Raising a lower bound with batches of operators: 8 electrons in 7 orbitals of the cation [CH2+]S

The cation CH₃S⁺ (SMILES [CH2+]S). Bond lengths in Å: C–S 1.62; S–H5 1.36. We keep 8 electrons in 7 atom-centred combinations of RHF/cc-pVDZ orbitals, and freeze the other 16. They are 1 = sp(C→S), 2 = sp(S→C), 3 = sp(S→H5), 4 = s(H5), 5 = sp(S), 6 = p(C), 7 = p(S).

Let a_p and b_p remove an up and a down electron from orbital p, and E_pq = a_p†a_q + b_p†b_q. Then H = Σ h_pq E_pq + ½ Σ (pq|rs) (E_pq E_rs − δ_qr E_ps) is defined by these rounded integrals, with h_pq = h_qp and (pq|rs) = (qp|rs) = (rs|pq). Any others are set to zero. That can drop small repulsion integrals, apart from their mean field, which we add to h. With that and the rounding, this H is only a model of the active space. Energies are in millihartree.
h11 = −3478, h22 = −3819, h33 = −3794, h44 = −2957, h55 = −3764, h66 = −2889, h77 = −3542, h12 = −564, h13 = −70, h14 = −4, h15 = −62, h23 = −165, h24 = −46, h25 = −223, h34 = −360, h35 = −189, h45 = −80, h67 = −109
(11|11) = 808, (11|22) = 463, (11|33) = 346, (11|44) = 255, (11|55) = 309, (11|66) = 608, (11|77) = 348, (22|22) = 605, (22|33) = 501, (22|44) = 324, (22|55) = 469, (22|66) = 352, (22|77) = 480, (33|33) = 618, (33|44) = 438, (33|55) = 466, (33|66) = 280, (33|77) = 472, (44|44) = 785, (44|55) = 292, (44|66) = 221, (44|77) = 320, (55|55) = 598, (55|66) = 254, (55|77) = 466, (66|66) = 617, (66|77) = 292, (77|77) = 493
(12|12) = 21, (15|15) = 9, (16|16) = 68, (23|23) = 52, (25|25) = 53, (27|27) = 52, (34|34) = 18, (35|35) = 53, (37|37) = 45, (45|45) = 8, (57|57) = 78
(11|12) = 40, (11|13) = −8, (11|14) = −9, (11|15) = −46, (11|23) = 30, (11|25) = 47, (11|35) = −14, (22|12) = 44, (22|14) = −7, (22|23) = 27, (22|25) = 52, (22|45) = 7, (22|67) = 11, (33|12) = 10, (33|23) = 32, (33|34) = 30, (33|35) = 57, (44|23) = 25, (44|24) = −6, (44|25) = −15, (44|34) = 37, (44|35) = 46, (44|45) = −40, (55|13) = 6, (55|15) = 19, (55|23) = −35, (55|24) = 8, (55|25) = −6, (55|34) = −14, (55|35) = −7, (55|45) = 19, (55|67) = −7, (66|12) = 13, (66|13) = −8, (66|15) = −34, (66|23) = 20, (66|25) = 35, (66|35) = −11, (66|67) = −8, (77|12) = 15, (77|23) = 14, (77|25) = 27, (77|35) = 20
(12|23) = 10, (12|25) = 15, (12|35) = −7, (12|67) = 7, (15|23) = −8, (15|25) = −12, (15|35) = 6, (16|17) = 7, (16|26) = 6, (16|27) = 19, (16|37) = 6, (16|56) = −6, (16|57) = 10, (23|34) = 8, (23|45) = −7, (25|34) = −7, (25|35) = −31, (25|45) = 7, (25|67) = 6, (26|27) = 10, (26|57) = 8, (27|37) = 18, (27|57) = 34, (34|35) = 13, (35|45) = −13, (37|57) = 27, (56|57) = −7

E₀ is the lowest energy of this finite-basis H for 8 electrons with total spin 0. ⟨H⟩ is linear in the moments γ_pq = ⟨E_pq⟩ and Γ(pq|rs) = ⟨E_pq E_rs⟩ − δ_qr γ_ps, the spin-free one- and two-electron reduced density matrices (RDMs). As H is real, we can take the state to be real, with γ_pq = γ_qp and Γ(pq|rs) = Γ(rs|pq) = Γ(qp|sr). Minimizing ⟨H⟩ over all values of the moments that meet a chosen set of necessary conditions is a semidefinite program, and gives a lower bound (the variational 2-RDM method, or bootstrap).

Our operators are the excitations E_pq, the triplet excitations M_pq = √6 b_p†a_q, the singlet pairs S_pq = b_q a_p + b_p a_q, the triplet pairs T_pq = √6 a_q a_p, the hole pairs S† and T†, and c_p = √2 a_p and c†. The square roots only clear fractions. Averaging a state over all directions of its spin leaves γ and Γ unchanged, so we always do so, for trial states too. Then γ and Γ determine the averages of our operators' products.

The N-representability conditions that we impose are:
- Sum rules, two for the number of electrons and one for the total spin: Σ γ_pp = 8, Σ_r Γ(pq|rr) = 7γ_pq and Σ_r Γ(pr|rq) = −2γ_pq.
- Box bounds: 0 ≤ γ_pp ≤ 2, 0 ≤ Γ(pp|qq) ≤ 4, and any other γ is within ±1 and Γ within ±2.
- ⟨A†A⟩ ≥ 0 for each single operator A above.
- The square O†O has ⟨O†O⟩ ≥ 0 for every real combination O of the operators in a chosen basis, so that their moment matrix ⟨A†B⟩ is positive semidefinite. It has a block for each type of operator, and the constant 1 counts as type E. Complete blocks give the P (S, T), Q (S†, T†) and G (E, M) conditions.

This H is small enough to diagonalize, so we do that first. To make a trial state, we take the main kets of the exact lowest state, and optimize and round their amplitudes. This trial state, which we don't normalize, gives an upper bound. In its kets, pq creates the singlet pair a_p†b_q† + a_q†b_p†, and pp creates a_p†b_p†.
ψ = 100|11 34 55 77⟩ + 98|11 33 55 77⟩ + 93|12 34 55 67⟩ + 93|12 34 55 77⟩ + 89|12 33 55 67⟩ + 86|12 33 55 77⟩ + 80|22 34 55 67⟩ + 75|22 33 55 67⟩ + 73|11 33 55 67⟩ + 73|11 34 55 67⟩ + 68|11 44 55 77⟩ + 64|12 44 55 77⟩ + 63|22 34 55 77⟩ + 59|12 44 55 67⟩ + 57|22 33 55 77⟩ + 54|22 44 55 67⟩ + 46|11 44 55 67⟩ + 46|22 44 55 77⟩ + 39|22 33 55 66⟩ + 38|22 34 55 66⟩ + 35|12 33 55 66⟩ + 33|12 34 55 66⟩ + 24|11 33 55 66⟩ + 24|22 44 55 66⟩ + 22|11 34 55 66⟩ + 21|12 44 55 66⟩ + 14|11 44 55 66⟩ − 10|14 33 55 77⟩ − 9|14 33 55 67⟩ − 9|24 33 55 67⟩ + 7|16 27 33 55⟩ + 7|16 27 34 55⟩ − 7|24 33 55 77⟩ − 6|11 22 33 55⟩ + 6|13 44 55 77⟩ − 5|11 22 33 77⟩ − 5|11 22 34 55⟩ − 5|11 22 34 77⟩ + 5|12 37 46 55⟩ + 5|13 44 55 67⟩ − 5|15 22 34 77⟩ + 5|16 27 44 55⟩ + 5|22 37 46 55⟩ − 4|11 22 33 67⟩ − 4|11 22 44 77⟩ − 4|11 25 33 67⟩ − 4|11 25 34 67⟩ − 4|11 33 44 77⟩ + 4|11 37 46 55⟩ − 4|12 33 44 67⟩ − 4|12 33 44 77⟩ − 4|15 22 33 77⟩ − 4|15 22 44 77⟩ − 4|22 33 44 67⟩ + 4|23 44 55 67⟩ + 4|23 44 55 77⟩ − 4|24 33 55 66⟩ − 3|11 22 34 67⟩ − 3|11 24 33 77⟩ − 3|11 25 33 66⟩ − 3|11 33 44 67⟩ − 3|11 35 44 77⟩ − 3|12 33 45 67⟩ − 3|12 35 44 77⟩ − 3|13 22 55 77⟩ + 3|14 22 33 67⟩ + 3|14 22 33 77⟩ − 3|14 22 55 77⟩ + 3|14 23 55 67⟩ + 3|14 23 55 77⟩ − 3|14 33 55 66⟩ + 3|15 22 33 66⟩ − 2|11 22 44 67⟩ − 2|11 24 33 67⟩ − 2|11 25 34 66⟩ − 2|11 25 44 67⟩ − 2|11 33 45 67⟩ − 2|11 35 44 67⟩ − 2|12 33 66 77⟩ − 2|12 34 66 77⟩ − 2|12 35 44 67⟩ − 2|13 22 44 67⟩ + 2|15 22 34 66⟩ − 2|22 33 45 67⟩ − 2|22 34 66 77⟩ − 2|22 35 44 67⟩ − 2|34 55 66 77⟩ + |11 23 44 67⟩ − |12 33 45 77⟩
Its energy is U ≈ −19064.299, and its correlation energy, counted from the determinant of its most occupied natural orbitals, is 64. The orbitals hold 1.04, 0.96, 1.15, 0.85, 1.99, 0.70 and 1.30 electrons, each rounded separately. By the gap we mean U minus the lower bound, and by a gain or loss a rise or fall of the lower bound. We also solve with complete blocks beforehand, and use that bound and E₀ to judge our progress and decide when to stop.

We start from 49 operators, and add 10 by a quick search that, after each solve, takes the candidate with the highest estimated gain per operator. That gives this basis:
Complete blocks: M
Block E: 1, E11, E21, E22, E33, E34, E44, E52, E55, E66
The bound is then −19178.9.

For a large molecule, one solve for each operator is too slow, so here we add batches of up to 6. A candidate is an operator or small group that would give its block a negative eigenvalue at the minimizer, and its square is that of the lowest eigenvector. In each round we shortlist up to 80 candidates, by cheap estimates that use ψ. Choices are made before rounding, and ties or very near ties are broken arbitrarily. Gains, losses and computed bounds follow from the rounded gaps, so a very small gain or loss shows as zero. Moments, matrix entries, weights and other diagnostics are each rounded from unrounded values, so they can disagree in the last digits, or show as zero when small. Numbers are computed in floating point unless they are called proved. Proved bounds are rounded outwards, and the windows between them come from the printed numbers, as do percentages. By the minimizer we mean the optimal moments, taken near their analytic centre if they aren't unique.

If a square averages to −v at the minimizer, forcing it up to zero should raise the bound by about kv²/2, where k is its stiffness. A new operator often gains more than that, since it allows other squares too. One extra solve gives the stiffness of every square: 1/k = gᵀ(∇²Φ)⁻¹g, where g is the gradient of that average with respect to the independent moments, and Φ = −μ Σ log det is the interior-point solver's barrier, summed over the blocks and scalar inequalities, at the central path's point with μ = gap/200.

Candidates can overlap, if they push the minimizer the same way. With C_ij = g_iᵀ(∇²Φ)⁻¹g_j, the overlap of two is C_ij/√(C_ii C_jj), and a batch's joint estimate is the maximum of w·v − wᵀCw/2 over weights w ≥ 0. We fill batches in several ways: by violation per operator, by estimate per operator, by whatever adds most to the joint estimate per operator, and by estimate within each of the two most promising blocks, if that gives a full batch that is new. To offset the factors √6, we divide the violations in blocks M, T and T† by 3 before comparing them. We then solve again for each batch and keep the best. The gains of single candidates and pairs are shown only for comparison, and the pairs are mostly those with the lowest and highest overlaps.

The dual solution is a certificate: it writes ⟨H⟩ as the bound plus nonnegative terms, such as weighted squares. A term's slack is its value in ψ, so the slacks add up to the gap and show where the bound, or ψ, falls short. In a tight certificate, an operator's square can therefore have a large weight only if the operator nearly annihilates ψ. A certificate's split into squares isn't unique, so squares that we quote in different places can come from different splits.

Round 1. The gap is 114.6.
Terms with most slack, taking at most one from each block: the square of E11 + 0.78 E66 + 0.49 E21 − 1.21 + … with weight 174 has 33; the square of M51 + 0.47 M31 − 0.47 M52 + 0.44 M76 + … with weight 31 has 10.
The off-diagonal moments that lower the minimizer's energy most, relative to ψ, are Γ(16|61) = −0.66 (−0.37 in ψ; coefficient 68 in ⟨H⟩, counting every term with this moment), γ35 = 0.05 (0.00 in ψ; coefficient −378 in ⟨H⟩), Γ(35|44) = −0.18 (−0.01 in ψ; coefficient 92 in ⟨H⟩) and Γ(23|55) = 0.31 (0.09 in ψ; coefficient −70 in ⟨H⟩).
The candidates in any of the batches:
add | lowest eigenvector of the enlarged matrix | eigenvalue −v | eigenvector's square in ψ | k | kv²/2 | gain
E12 | 0.6 E66 − 0.5 E12 + 0.4 E11 − 0.4 E33 + … | −0.13 | 0.10 | 740 | 6.3 | 16.1
E32 | 0.5 E66 + 0.5 E32 − 0.4 E55 + 0.3 E52 + … | −0.11 | 0.16 | 490 | 3.0 | 10.2
E43 | 0.7 E44 − 0.5 E43 − 0.3 E22 − 0.2 E33 + … | −0.17 | 0.039 | 770 | 11 | 20.3
E53 | 0.7 E53 + 0.6 E44 + 0.3 E52 − 0.2 E11 + … | −0.23 | 0.023 | 450 | 12 | 14.0
E54 | 0.7 E54 − 0.5 E34 + 0.3 E33 − 0.3 E44 + … | −0.27 | 0.019 | 220 | 8.0 | 10.2
E76 | 0.7 E66 + 0.5 E76 − 0.4 E21 − 0.2 E33 + … | −0.20 | 0.033 | 470 | 9.4 | 15.1
S34, S44 | 0.9 S44 − 0.5 S34 | −0.28 | 0.013 | 320 | 13 | 12.9
S16†, S26† | 0.9 S16† + 0.5 S26† | −0.11 | 0.053 | 750 | 4.5 | 5.1
S22†, S33†, S55†, S77† | 0.6 S55† + 0.6 S77† + 0.4 S33† + 0.3 S22† | −0.64 | 0.22 | 110 | 23 | 21.8
Some pairs of them:
one | other | overlap | gain from both
E12 | E32 | −0.13 | 23.0
E32 | E53 | 0.33 | 21.6
E43 | S34, S44 | 0.66 | 20.3
E53 | E54 | 0.66 | 15.7
The batches:
filled by | candidates | sum of estimates | joint estimate | gain
most violated | E54; E53; E76; E43; S34, S44 | 53.4 | 21 | 32.2
highest estimates | E53; E43; E76; E54; S34, S44 | 53.4 | 21 | 32.2
best joint estimate | E53; E76; S22†, S33†, S55†, S77† | 44.4 | 34 | 43.0
block E only | E53; E43; E76; E54; E12; E32 | 49.7 | 24 | 48.3
block S† only | S22†, S33†, S55†, S77†; S16†, S26† | 27.5 | 24 | 24.6
We keep E12, E32, E43, E53, E54 and E76. The operator E43 − 1.2 E44 takes an electron from the antibonding combination of sp(S→H5) and s(H5), φ3 − 1.2φ4 (where φ_p is orbital p), which holds only 0.03 electrons. So its square averages to only 0.087 in ψ, against 1.7 for E43 alone. The new certificate has E43 in the square of E44 + 0.5 E34 − 0.31 E43 − 0.68 + …, with weight 195.

Round 2. The gap is 66.3.
The candidates in any of the batches:
add | eigenvector | −v | in ψ | k | kv²/2 | gain
E16, E27, E61, E72 | 0.6 E16 + 0.5 E72 + 0.4 E61 + 0.4 E27 | −0.20 | 0.020 | 270 | 5.4 | 8.5
E25 | 0.5 E52 + 0.5 E66 − 0.3 E44 + 0.2 E25 + … | −0.035 | 0.038 | 2400 | 1.5 | 3.2
E31 | 0.6 E32 − 0.5 E55 − 0.4 E31 + 0.4 E66 + … | −0.058 | 0.019 | 770 | 1.3 | 2.8
E41 | 0.6 E32 + 0.5 E41 − 0.4 E55 + 0.2 E33 + … | −0.092 | 0.012 | 770 | 3.3 | 4.6
E67 | 0.7 E66 − 0.5 E33 − 0.3 E44 − 0.2 E67 + … | −0.030 | 0.017 | 3000 | 1.4 | 4.1
S22†, S33†, S55†, S77† | 0.6 S55† + 0.5 S77† + 0.4 S33† + 0.3 S22† | −0.49 | 0.23 | 140 | 17 | 18.3
Some pairs of them:
one | other | overlap | gain from both
E16, E27, E61, E72 | E31 | −0.08 | 12.2
E16, E27, E61, E72 | S22†, S33†, S55†, S77† | 0.38 | 23.9
E25 | S22†, S33†, S55†, S77† | −0.02 | 21.2
E31 | E41 | 0.37 | 5.4
The batches:
filled by | candidates | sum of estimates | joint estimate | gain
most violated | S22†, S33†, S55†, S77†; E41; E31 | 21.6 | 19 | 21.6
highest estimates | S22†, S33†, S55†, S77†; E41; E25 | 21.8 | 20 | 23.8
best joint estimate | S22†, S33†, S55†, S77†; E67; E25 | 19.9 | 21 | 24.8
block E only | E41; E25; E16, E27, E61, E72 | 10.2 | 8.4 | 15.5
We keep E25, E67, S22†, S33†, S55† and S77†. The operator E67 − 1.4 E66 takes an electron from the antibonding combination of p(S) and p(C), φ7 − 1.4φ6, which holds only 0.08 electrons. So its square averages to only 0.34 in ψ, against 1.9 for E67 alone. The new certificate has E67 in the square of E66 + 0.58 E11 − 0.17 E67 − 0.76 + …, with weight 168.

Round 3. The gap is 41.5.
Terms with most slack: the square of S55† + 0.32 S33† + 0.28 S77† + 0.26 S22† with weight 69 has 6; the square of M11 + 0.97 M21 + 0.78 M51 + 0.77 M34 + … with weight 22 has 6; the square of E11 + 0.69 E66 + 0.41 E21 − 1.62 + … with weight 294 has 3.9.
The candidates in any of the batches:
add | eigenvector | −v | in ψ | k | kv²/2 | gain
E16, E27, E61, E72 | 0.6 E16 + 0.6 E72 + 0.4 E61 + 0.4 E27 | −0.16 | 0.017 | 440 | 5.6 | 6.8
E31 | 0.6 E32 − 0.5 E31 + 0.4 E66 − 0.4 E55 + … | −0.039 | 0.016 | 920 | 0.7 | 1.6
E41 | 0.6 E32 + 0.5 E41 − 0.4 E55 + 0.2 E52 + … | −0.051 | 0.011 | 1400 | 1.8 | 3.0
S12† | 0.7 S22† + 0.5 S12† + 0.5 S77† + 0.3 S33† + … | −0.10 | 0.10 | 390 | 2.0 | 2.6
S14† | 0.9 S55† − 0.3 S14† + 0.2 S33† + 0.2 S22† + … | −0.053 | 0.066 | 980 | 1.4 | 2.6
S24† | 0.9 S55† + 0.2 S24† + 0.2 S33† + 0.1 S22† + … | −0.034 | 0.047 | 1600 | 0.9 | 1.6
S34† | 0.8 S33† + 0.4 S34† + 0.4 S55† + 0.3 S22† + … | −0.063 | 0.075 | 440 | 0.9 | 1.6
S35† | 0.8 S35† + 0.5 S77† + 0.2 S22† + 0.1 S55† + … | −0.080 | 0.083 | 340 | 1.1 | 1.2
S35†, S67† | 0.7 S77† + 0.6 S35† + 0.2 S67† + 0.2 S22† + … | −0.13 | 0.054 | 410 | 3.5 | 3.0
S67† | 0.8 S77† + 0.3 S67† + 0.3 S33† + 0.3 S22† + … | −0.061 | 0.10 | 350 | 0.7 | 1.0
T12†, T67† | 0.7 T12† + 0.7 T67† | −0.12 | 0.009 | 690 | 5.0 | 5.1
Some pairs of them:
one | other | overlap | gain from both
E16, E27, E61, E72 | T12†, T67† | 0.76 | 7.1
S14† | S24† | 0.78 | 2.6
S14† | S35†, S67† | 0.03 | 5.7
S34† | S35† | −0.20 | 3.8
The batches:
filled by | candidates | sum of estimates | joint estimate | gain
most violated | S12†; S35†; S34†; S67†; S14†; E41 | 7.9 | 5.6 | 11.9
highest estimates | T12†, T67†; S12†; E41; S35†, S67† | 12.3 | 8.8 | 11.1
best joint estimate | T12†, T67†; E41; S35†, S67†; S34† | 11.2 | 9.4 | 11.9
block E only | E41; E16, E27, E61, E72; E31 | 8.1 | 7.0 | 10.3
block S† only | S12†; S35†, S67†; S14†; S24†; S34† | 8.7 | 5.9 | 9.4
We keep E41, S12†, S14†, S34†, S35† and S67†. The new certificate has E41 in the square of E32 + 0.89 E33 + 0.82 E41 − 3.54 + …, with weight 34.

Round 4. The gap is 29.62.
Slack in each block or other part of the certificate, leaving out any that rounds to zero: single operators 0.1, E 6.1, M 19.5, S† 3.9.
Terms with most slack: the square of M11 + 0.8 M21 − 0.59 M12 + 0.56 M51 + … with weight 44 has 4.4; the square of S55† + 0.62 S77† + 0.51 S33† + 0.47 S22† + … with weight 59 has 3.0.
Off the diagonal, the energy is lowered most by Γ(16|61) = −0.50 (−0.37 in ψ; coefficient 68 in ⟨H⟩), Γ(16|16) = −0.08 (−0.01 in ψ; coefficient 68 in ⟨H⟩), γ23 = 0.057 (0.043 in ψ; coefficient −330 in ⟨H⟩) and Γ(27|72) = −0.72 (−0.63 in ψ; coefficient 52 in ⟨H⟩).
The candidates in any of the batches:
add | eigenvector | −v | in ψ | k | kv²/2 | gain
E16, E27 | 0.8 E16 + 0.6 E27 | −0.054 | 0.013 | 980 | 1.4 | 1.86
E42 | 0.5 E66 + 0.5 E42 + 0.3 E32 − 0.3 E33 + … | −0.026 | 0.012 | 800 | 0.27 | 0.93
E45 | 0.5 E54 − 0.4 E53 + 0.4 E52 + 0.1 E45 + … | −0.011 | 0.012 | 5800 | 0.35 | 0.95
E51 | 0.7 E51 − 0.4 E66 + 0.3 E44 + 0.2 E32 + … | −0.025 | 0.0062 | 970 | 0.30 | 0.63
E61, E72 | 0.8 E72 + 0.6 E61 | −0.052 | 0.013 | 1100 | 1.5 | 1.75
S66† | 0.6 S55† + 0.5 S66† + 0.4 S33† + 0.4 S67† + … | −0.078 | 0.039 | 110 | 0.33 | 0.40
T12†, T67† | 0.7 T12† + 0.7 T67† | −0.070 | 0.0093 | 750 | 1.8 | 2.09
T16†, T17†, T26†, T36† | 0.7 T26† − 0.6 T17† + 0.3 T16† + 0.1 T36† | −0.081 | 0.020 | 400 | 1.3 | 1.72
Some pairs of them:
one | other | overlap | gain from both
E16, E27 | E61, E72 | 0.92 | 3.23
E16, E27 | T16†, T17†, T26†, T36† | 0.79 | 2.00
E42 | E61, E72 | −0.16 | 2.97
E61, E72 | T16†, T17†, T26†, T36† | 0.84 | 1.90
The batches:
filled by | candidates | sum of estimates | joint estimate | gain
most violated | S66†; E16, E27; E61, E72; E42 | 3.50 | 2.2 | 4.56
highest estimates | T12†, T67†; E61, E72; E16, E27 | 4.7 | 2.5 | 3.29
best joint estimate | T12†, T67†; E61, E72; E42; E45 | 3.92 | 3.2 | 5.04
block T† only | T12†, T67†; T16†, T17†, T26†, T36† | 3.1 | 2.6 | 3.07
block E only | E61, E72; E16, E27; E45; E51 | 3.55 | 2.1 | 4.54
We keep E42, E45, E61, E72, T12† and T67†.

Round 5. The gap is 24.58.
The candidates in any of the batches:
add | eigenvector | −v | in ψ | k | kv²/2 | gain
E51 | 0.7 E51 + 0.3 E44 − 0.3 E52 − 0.3 E66 + … | −0.018 | 0.0073 | 1400 | 0.23 | 0.54
E57 | 0.7 E72 + 0.6 E57 + 0.5 E61 | −0.016 | 0.011 | 1700 | 0.22 | 0.34
E62 | 0.7 E61 + 0.7 E72 − 0.2 E62 | −0.0076 | 0.0051 | 5000 | 0.14 | 0.33
E71 | 0.9 E72 + 0.4 E61 − 0.3 E71 | −0.0085 | 0.0039 | 4200 | 0.15 | 0.36
S11† | 0.7 S55† + 0.5 S11† + 0.4 S12† + 0.3 S33† + … | −0.015 | 0.016 | 1200 | 0.14 | 0.23
S11†, S66† | 0.5 S55† + 0.5 S11† + 0.5 S66† + 0.4 S67† + … | −0.056 | 0.028 | 230 | 0.36 | 0.72
S13† | 0.5 S14† + 0.5 S77† + 0.5 S13† − 0.4 S55† + … | −0.012 | 0.014 | 1000 | 0.07 | 0.19
S15† | 0.7 S15† + 0.6 S77† + 0.3 S55† + 0.2 S67† + … | −0.014 | 0.020 | 780 | 0.08 | 0.20
S23† | 0.5 S77† + 0.5 S23† + 0.3 S35† − 0.3 S14† + … | −0.019 | 0.023 | 1800 | 0.32 | 0.62
S25† | 0.7 S25† + 0.5 S77† + 0.3 S33† + 0.3 S55† + … | −0.024 | 0.018 | 820 | 0.24 | 0.48
S66† | 0.5 S55† − 0.5 S33† + 0.4 S66† + 0.4 S67† + … | −0.032 | 0.020 | 130 | 0.07 | 0.11
T13† | 0.9 T12† + 0.4 T67† + 0.1 T13† | −0.018 | 0.0042 | 3600 | 0.58 | 0.87
T14† | 0.9 T12† + 0.5 T67† − 0.1 T14† | −0.019 | 0.0058 | 3600 | 0.65 | 0.86
T15† | 0.8 T67† + 0.6 T15† + 0.1 T12† | −0.029 | 0.0055 | 110 | 0.05 | 0.08
T23† | 0.9 T12† + 0.4 T67† − 0.1 T23† | −0.017 | 0.0039 | 3400 | 0.49 | 0.66
T24† | T12† + 0.2 T67† + 0.09 T24† | −0.013 | 0.0051 | 5800 | 0.49 | 0.60
T34† | 0.7 T34† − 0.6 T12† − 0.4 T67† | −0.021 | 0.0067 | 170 | 0.04 | 0.03
Some pairs of them:
one | other | overlap | gain from both
E57 | T15† | 0.80 | 0.39
S11†, S66† | S23† | 0.04 | 1.42
S13† | S15† | −0.30 | 0.50
T14† | T23† | 0.70 | 0.88
The batches:
filled by | candidates | sum of estimates | joint estimate | gain
most violated | S66†; S25†; S23†; E51; E57; S11† | 1.22 | 1.3 | 3.62
highest estimates | T14†; T13†; T24†; T23†; S23†; E51 | 2.76 | 1.4 | 2.44
best joint estimate | T14†; E51; S25†; S23†; E71; E62 | 1.73 | 2.0 | 3.71
block S† only | S23†; S25†; S11†, S66†; S15†; S13† | 1.07 | 1.1 | 3.12
block T† only | T14†; T13†; T24†; T23†; T15†; T34† | 2.30 | 1.0 | 1.63
We keep E51, E62, E71, S23†, S25† and T14†. The operator E62 − E61 takes an electron from the antibonding combination of sp(S→C) and sp(C→S), φ2 − φ1, which holds only 0.02 electrons. So its square averages to only 0.042 in ψ, against 0.64 for E62 alone. The new certificate has E62 in the square of E72 + 0.67 E61 − 0.24 E71 − 0.16 E62, with weight 63.

Round 6. The gap is 20.87.
Slack by part: single operators 0.1, E 4.2, M 13.0, S† 3.2, T† 0.4.
Terms with most slack: the square of S55† + 0.48 S33† + 0.34 S77† + 0.34 S22† + … with weight 86 has 2.4; the square of M11 + 0.89 M51 − 0.83 M43 − 0.8 M52 + … with weight 17 has 2.3.
The candidates in any of the batches:
add | eigenvector | −v | in ψ | k | kv²/2 | gain
E16, E26 | 0.6 E16 + 0.5 E26 + 0.4 E61 + 0.4 E71 + … | −0.016 | 0.0086 | 3100 | 0.40 | 0.77
E31 | 0.5 E31 − 0.4 E32 + 0.4 E41 − 0.4 E66 + … | −0.012 | 0.0029 | 1900 | 0.14 | 0.31
E35 | 0.5 E66 + 0.4 E35 + 0.3 E45 + 0.3 E41 + … | −0.0066 | 0.0072 | 4500 | 0.10 | 0.41
E56 | 0.6 E61 − 0.6 E56 + 0.4 E72 − 0.2 E62 + … | −0.013 | 0.0054 | 1000 | 0.08 | 0.14
E65 | 0.7 E72 − 0.6 E71 + 0.3 E62 − 0.1 E65 + … | −0.010 | 0.010 | 3800 | 0.19 | 0.35
E75 | 0.7 E72 − 0.6 E71 + 0.3 E62 + 0.1 E75 + … | −0.010 | 0.0092 | 3800 | 0.19 | 0.32
S11† | 0.5 S11† + 0.5 S55† + 0.4 S12† − 0.3 S77† + … | −0.015 | 0.011 | 1800 | 0.20 | 0.47
S13† | 0.6 S77† + 0.5 S13† + 0.3 S23† − 0.3 S55† + … | −0.015 | 0.015 | 630 | 0.07 | 0.24
S17†, S27†, S37†, S57† | 0.8 S57† + 0.5 S27† + 0.3 S17† + 0.2 S37† | −0.016 | 0.012 | 4800 | 0.61 | 0.99
S44† | 0.6 S44† − 0.4 S77† + 0.4 S34† + 0.4 S55† + … | −0.016 | 0.0077 | 570 | 0.07 | 0.25
S45† | 0.7 S45† − 0.4 S33† − 0.3 S23† + 0.3 S14† + … | −0.0071 | 0.010 | 4600 | 0.12 | 0.39
S66† | 0.5 S33† + 0.5 S66† + 0.4 S55† + 0.4 S67† + … | −0.038 | 0.028 | 120 | 0.09 | 0.22
T25† | 0.8 T67† + 0.7 T25† + … | −0.042 | 0.0055 | 150 | 0.13 | 0.16
Some pairs of them:
one | other | overlap | gain from both
E35 | E65 | 0.04 | 0.70
E56 | T25† | 0.89 | 0.17
E65 | E75 | 0.94 | 0.37
S44† | S45† | −0.27 | 0.72
The batches:
filled by | candidates | sum of estimates | joint estimate | gain
most violated | S66†; S44†; S13†; S11†; T25†; E56 | 0.64 | 0.51 | 1.91
highest estimates | E16, E26; S11†; E65; E75; T25† | 1.11 | 1.0 | 1.69
best joint estimate | E16, E26; E65; T25†; S11†; E31 | 1.06 | 1.1 | 1.95
block S† only | S11†; S17†, S27†, S37†, S57†; S45† | 0.93 | 0.86 | 1.71
block E only | E16, E26; E65; E75; E31; E35 | 1.02 | 0.79 | 1.96
We keep E16, E26, E31, E35, E65 and E75. The operator E65 + 1.4 E75 puts an electron into the bonding combination of p(C) and p(S), φ6 + 1.4φ7, which already holds 1.92 electrons. So its square averages to only 0.22 in ψ, against 1.3 for E65 alone. The new certificate has E65 in the square of E72 − 0.97 E71 − 0.62 E16 − 0.1 E65 − 0.03 E75 + …, with weight 31.

Round 7. The gap is 18.91.
Off the diagonal, the energy is lowered most by γ23 = 0.059 (0.043 in ψ; coefficient −330 in ⟨H⟩), Γ(37|75) = −0.04 (0.00 in ψ; coefficient 54 in ⟨H⟩), Γ(23|55) = 0.120 (0.087 in ψ; coefficient −70 in ⟨H⟩) and Γ(27|75) = −0.036 (−0.004 in ψ; coefficient 68 in ⟨H⟩).
The candidates in any of the batches:
add | eigenvector | −v | in ψ | k | kv²/2 | gain
E23 | 0.5 E32 − 0.5 E31 + 0.4 E66 + 0.1 E23 + … | −0.0071 | 0.012 | 7400 | 0.19 | 0.54
E27 | 0.8 E16 + 0.4 E26 + 0.3 E72 + 0.3 E27 + … | −0.0068 | 0.0085 | 8300 | 0.19 | 0.25
E37, E46, E57 | 0.5 E57 + 0.5 E72 + 0.4 E46 + 0.4 E37 + … | −0.036 | 0.017 | 1100 | 0.71 | 1.29
E56 | 0.7 E56 − 0.6 E72 − 0.4 E61 − 0.1 E26 + … | −0.022 | 0.010 | 900 | 0.22 | 0.31
E63 | 0.6 E61 + 0.5 E71 − 0.4 E62 + 0.08 E63 + … | −0.0057 | 0.010 | 7400 | 0.12 | 0.30
E73, E74 | 0.5 E73 − 0.5 E74 + 0.4 E72 − 0.4 E71 + … | −0.030 | 0.022 | 740 | 0.33 | 0.53
S11† | 0.5 S11† + 0.5 S55† − 0.4 S77† + 0.4 S12† + … | −0.0079 | 0.010 | 1700 | 0.05 | 0.14
S13† | 0.6 S77† + 0.5 S13† + 0.3 S14† + 0.3 S23† + … | −0.020 | 0.015 | 550 | 0.11 | 0.24
S24† | 0.7 S77† + 0.4 S24† + 0.4 S23† + 0.3 S14† + … | −0.014 | 0.017 | 650 | 0.06 | 0.15
S44† | 0.6 S44† − 0.5 S77† + 0.4 S55† + 0.4 S34† + … | −0.019 | 0.0079 | 660 | 0.12 | 0.28
S45† | 0.6 S45† − 0.4 S33† − 0.4 S77† − 0.3 S23† + … | −0.0064 | 0.012 | 1900 | 0.04 | 0.34
S66† | 0.6 S55† + 0.5 S66† + 0.4 S67† + 0.3 S33† + … | −0.039 | 0.028 | 120 | 0.09 | 0.22
Some pairs of them:
one | other | overlap | gain from both
E37, E46, E57 | E73, E74 | 0.33 | 1.72
S11† | S13† | 0.11 | 0.41
S13† | S24† | 0.84 | 0.32
S44† | S45† | −0.35 | 0.65
The batches:
filled by | candidates | sum of estimates | joint estimate | gain
most violated | S66†; E56; S13†; S44†; E73, E74 | 0.87 | 0.79 | 1.49
highest estimates | E37, E46, E57; E56; E27; E23 | 1.31 | 1.1 | 2.48
best joint estimate | E37, E46, E57; E23; E27; E63 | 1.21 | 1.1 | 2.31
block S† only | S44†; S13†; S66†; S24†; S11†; S45† | 0.47 | 0.42 | 1.83
We keep E23, E27, E37, E46, E56 and E57. To see why E16 and E27 go together, note that E16|12 34 55 67⟩ = −E27|11 34 55 77⟩ and E16|16 27 34 55⟩ = 2 E27|11 34 55 77⟩. In ψ, |12 34 55 67⟩, |16 27 34 55⟩ and |11 34 55 77⟩ have amplitudes 93, 7 and 100, so they cancel in E16 + 0.79 E27. Its square averages to 0.028 in ψ, against 0.33 for E16 alone. The new certificate has E27 in the square of E16 + 0.81 E72 + 0.75 E57 + 0.37 E27 + …, with weight 28, and its cross terms with E27 supply 20 of the coefficient 38 of Γ(16|72) in ⟨H⟩.

Round 8. The gap is 16.43.
The candidates in any of the batches:
add | eigenvector | −v | in ψ | k | kv²/2 | gain
E14 | 0.5 E14 + 0.5 E23 + 0.4 E41 + 0.3 E54 + … | −0.016 | 0.012 | 1300 | 0.17 | 0.59
E15 | 0.5 E32 + 0.4 E52 + 0.4 E11 − 0.3 E15 + … | −0.0042 | 0.0053 | 8800 | 0.08 | 0.53
E17 | 0.7 E27 + 0.5 E17 + 0.4 E16 + 0.3 E56 + … | −0.017 | 0.0055 | 3500 | 0.51 | 0.82
E24 | 0.5 E24 − 0.5 E41 − 0.4 E23 − 0.3 E32 + … | −0.013 | 0.012 | 1500 | 0.13 | 0.34
E47 | 0.6 E37 + 0.4 E61 + 0.4 E57 + 0.3 E47 + … | −0.011 | 0.010 | 2600 | 0.16 | 0.29
E73, E74 | 0.5 E73 − 0.5 E74 − 0.4 E71 − 0.3 E61 + … | −0.023 | 0.021 | 990 | 0.26 | 0.42
S34, S44, S66, S67 | 0.7 S66 + 0.6 S44 − 0.4 S34 − 0.2 S67 | −0.077 | 0.013 | 64 | 0.19 | 0.11
S11† | 0.5 S11† + 0.5 S12† − 0.5 S77† + 0.4 S55† + … | −0.014 | 0.0071 | 2100 | 0.21 | 0.33
S13† | 0.6 S55† − 0.4 S13† + 0.3 S25† − 0.3 S23† + … | −0.0046 | 0.0064 | 2800 | 0.03 | 0.12
S24† | 0.8 S55† − 0.4 S23† − 0.4 S24† + 0.2 S77† + … | −0.0044 | 0.011 | 3100 | 0.03 | 0.09
S44† | 0.6 S55† + 0.6 S44† + 0.4 S34† − 0.3 S33† + … | −0.016 | 0.0068 | 800 | 0.10 | 0.14
S45† | 0.6 S45† − 0.5 S33† − 0.4 S23† − 0.3 S34† + … | −0.0029 | 0.0045 | 7100 | 0.03 | 0.12
S66† | 0.7 S55† + 0.4 S67† + 0.4 S66† + 0.3 S77† + … | −0.015 | 0.028 | 280 | 0.03 | 0.21
Some pairs of them:
one | other | overlap | gain from both
E14 | E24 | 0.76 | 0.92
E47 | S11† | 0.04 | 0.62
E73, E74 | S13† | −0.13 | 0.58
S34, S44, S66, S67 | S66† | 0.20 | 0.28
The batches:
filled by | candidates | sum of estimates | joint estimate | gain
most violated | S34, S44, S66, S67; E17; E14 | 0.87 | 0.74 | 1.32
highest estimates | E17; S11†; E47; E14; E24; S44† | 1.28 | 1.0 | 2.57
best joint estimate | E17; E47; S11†; E14; S44†; E15 | 1.23 | 1.0 | 2.65
block E only | E17; E47; E14; E24; E73, E74 | 1.23 | 0.93 | 2.71
block S† only | S11†; S44†; S66†; S24†; S13†; S45† | 0.43 | 0.34 | 1.20
We keep E14, E17, E24, E47, E73 and E74. The operator E47 + 1.2 E37 puts an electron into the bonding combination of s(H5) and sp(S→H5), φ4 + 1.2φ3, which already holds 1.98 electrons. So its square averages to only 0.037 in ψ, against 0.77 for E47 alone. The new certificate has E47 in the square of E37 + 0.88 E57 + 0.65 E72 + 0.45 E47 + …, with weight 20.

With 48 operators added, the bound is −19078.02 and the gap is 13.72. We stop here to keep the program small.

Gains from completing one block: E → 1.32; S → 1.55; S† → 2.12; T → 0.01; T† → 0.68.
Completing every block, which gives all of P, Q and G, would leave a gap of 8.40. Adding the T1 and T2 conditions as well, ⟨O†O + OO†⟩ ≥ 0 for every cubic O, would leave 2.568.

Call an orbital full if it holds over 1.5 electrons in ψ, empty if under 0.5, and otherwise half-full. This is what the bound loses when a whole class of operators is taken out of the basis, leaving aside the constant and any linear operators:
block | takes electrons from | puts them into | operators | loss
E | half-full | half-full | 31 | 365
E | full | half-full | 5 | 5.08
E | half-full | full | 6 | 7.07
E | full | full | 1 | 0.73
M | half-full | half-full | 36 | 80.5
M | full | half-full | 6 | 20.6
M | half-full | full | 6 | 24.4
M | full | full | 1 | 0.00
S† | – | half-full, half-full | 8 | 13.47
S† | – | full, half-full | 2 | 1.34
S† | – | full, full | 1 | 8.51
T† | – | half-full, half-full | 3 | 0.09

The sum-of-squares certificate for the conditions that we chose, rounded to rational numbers and verified in exact arithmetic, proves E₀ ≥ −19078.03. These are some of its main squares:
weight | operator | slack
347 | E44 + 0.38 E33 + 0.29 E34 − 1.56 + … | 0.6
316 | E11 + 0.56 E66 + 0.4 E21 − 1.69 + … | 1.0
138 | E22 + 0.47 E12 − 0.37 E21 − 0.91 + … | 0.5
125 | M22 + 0.63 M77 + 0.49 M66 + 0.46 M11 + … | 0.5
94 | M33 − 0.47 M34 + 0.42 M43 + 0.27 M44 + … | 0.4
37 | M11 + 0.63 M21 + 0.6 M77 + 0.58 M51 + … | 0.4
The sum E33 + E44 counts the electrons in sp(S→H5) and s(H5) together, and that number fluctuates much less than its parts: its variance is 0.0076 in ψ, against 0.39 for E33 alone.

With the trial state, we have proved −19078.03 ≤ E₀ ≤ −19064.29, a window of 13.74, or 21% of ψ's correlation energy. Our earlier diagonalization gave E₀ ≈ −19066.72, so the lower bound is off by 11.31 and the upper by 2.43.